Temple and Schur bounds for V₆ as an open chain of 6

All 6 sites are V⁴⁺ (s = 1/2). H = Σ J Sᵢ·Sⱼ over 5 bonds (model values, cm⁻¹):
J = 130 on 3–4
J = 20 on 1–2, 4–5
J = 15 on 2–3, 5–6
Bound E(S), the lowest energy of total spin S, and find the ground state's spin.

Bounds are rounded outwards (lower ones down, upper ones up), and the squared elements w and the terms of Schur's sum are rounded up. Errors and differences come from the printed numbers.

With S(…) summing spins, H is H₀ = 20 S₁·S₂ + 15 S₅·S₆ + 130 S₃·S₄ plus V = 15 S₂·S₃ + 20 S₄·S₅. If S(1,2), S(5,6), S(1,2,5,6) and S(3,4) have spins a, b, c and d, H₀ has Kambe's levels ε = 10 a(a+1) + 7.5 b(b+1) + 65 d(d+1) − 123.75. Piece by piece,
  15 S₂·S₃ ≥ −15×(1/2)×(1/2 + 1) = −11.25
  20 S₄·S₅ ≥ −20×(1/2)×(1/2 + 1) = −15
So V ≥ −11.25 − 15 = −26.25.

By Weyl, a sector's nth level is at least its nth ε − 26.25; ρ is this bound for n = 2. Its first Kambe state has ⟨H⟩ = η ≥ E, where each bond of V adds J × projection factors × the dot product of the groups it joins. V's squared elements w to other states follow from 6j symbols, and only nonzero ones are listed. Temple gives E ≥ η − Σw/(ρ − η) if η < ρ. The Schur complement gives E ≥ L if L < ρ and Σ w/(ε − 26.25 − L) ≤ η − L.

S = 0, 5 multiplets: (a, b, c, d) = (0, 0, 0, 0) at ε = −123.75, (1, 1, 0, 0) at −88.75, (0, 1, 1, 1) at 21.25, (1, 0, 1, 1) at 26.25, …
  η = −123.75 + 0 + 0 = −123.75, and ρ = −115.
  To (0, 1, 1, 1) at 21.25: w = 20²×3/16 = 75
  To (1, 0, 1, 1) at 26.25: w = 15²×3/16 < 42.19
  Temple: E ≥ −123.75 − 117.19/8.75 ≥ −137.144.
  Schur: L = −124.715 works, as 75/119.715 + 42.19/124.715 ≤ 0.6265 + 0.3383 = 0.9648 ≤ 0.965.

S = 1, 9 multiplets: (a, b, c, d) = (0, 1, 1, 0) at ε = −108.75, (1, 0, 1, 0) at −103.75, (1, 1, 1, 0) at −88.75, (0, 0, 0, 1) at 6.25, …
  η = −108.75 + 0 + 0 = −108.75, and ρ = −130.
  To (0, 0, 0, 1) at 6.25: w = 20²×1/16 = 25
  To (0, 1, 1, 1) at 21.25: w = 20²×1/8 = 50
  To (1, 1, 0, 1) at 41.25: w = 15²×1/48 = 4.6875
  To (1, 1, 1, 1) at 41.25: w = 15²×1/16 < 14.07
  To (1, 1, 2, 1) at 41.25: w = 15²×5/48 < 23.44
  Temple fails, as η ≥ ρ.
  Schur: L = −130.001 works, as 25/110.001 + 50/125.001 + 4.6875/145.001 + 14.07/145.001 + 23.44/145.001 ≤ 0.2273 + 0.4 + 0.0324 + 0.0971 + 0.1617 = 0.9185 ≤ 21.251. Only L < ρ stops L from rising, although V doesn't couple the first state to the second.

S = 2, 5 multiplets: (a, b, c, d) = (1, 1, 2, 0) at ε = −88.75, (0, 1, 1, 1) at 21.25, (1, 0, 1, 1) at 26.25, (1, 1, 1, 1) at 41.25, …
  η = −88.75 + 0 + 0 = −88.75, and ρ = −5.
  To (0, 1, 1, 1) at 21.25: w = 15²×1/16 < 14.063
  To (1, 0, 1, 1) at 26.25: w = 20²×1/16 = 25
  To (1, 1, 1, 1) at 41.25: w = (15 + 20)²×1/32 < 38.282
  To (1, 1, 2, 1) at 41.25: w = (15 − 20)²×3/32 < 2.3438
  Temple: E ≥ −88.75 − 79.6888/83.75 ≥ −89.702.
  Schur: L = −89.584 works, as 14.063/84.584 + 25/89.584 + 38.282/104.584 + 2.3438/104.584 ≤ 0.16627 + 0.27907 + 0.36605 + 0.02242 = 0.83381 ≤ 0.834.

Diagonalization certifies −124.60692 ≤ E(0) ≤ −124.60691. Errors from that upper end, relative to η − E ≈ −123.75 + 124.60691 = 0.85691, with Schur and Ritz keeping the lowest Kambe states exactly:
  Weyl: ≥ −150 (2963%)
  Temple: ≥ −137.144 (1463%)
  1 state: ≥ −124.715 (13%), ≤ −123.75 (100%)
  2 states: ≥ −124.723 (14%), ≤ −123.750 (100%)
  3 states: ≥ −124.650 (5.0%), ≤ −124.304 (35%)
  4 states: ≥ −124.60750 (0.069%), ≤ −124.6024 (0.53%)
Schur's bound holds at every size, but need not rise with it.
With the true second level, about −90.46, in place of ρ, Temple's formula would give −123.75 − 117.19/33.29 ≈ −127.270, an error of 311%.

For other spins Weyl gives E(3) ≥ 15 from (1, 1, 2, 1). That leaves S = 0 and 1 open. With every sector diagonalized, E(0) ≤ −124.60691 and any other spin has E ≥ −109.7323, so 0 is lowest, by at least 14.87461 cm⁻¹.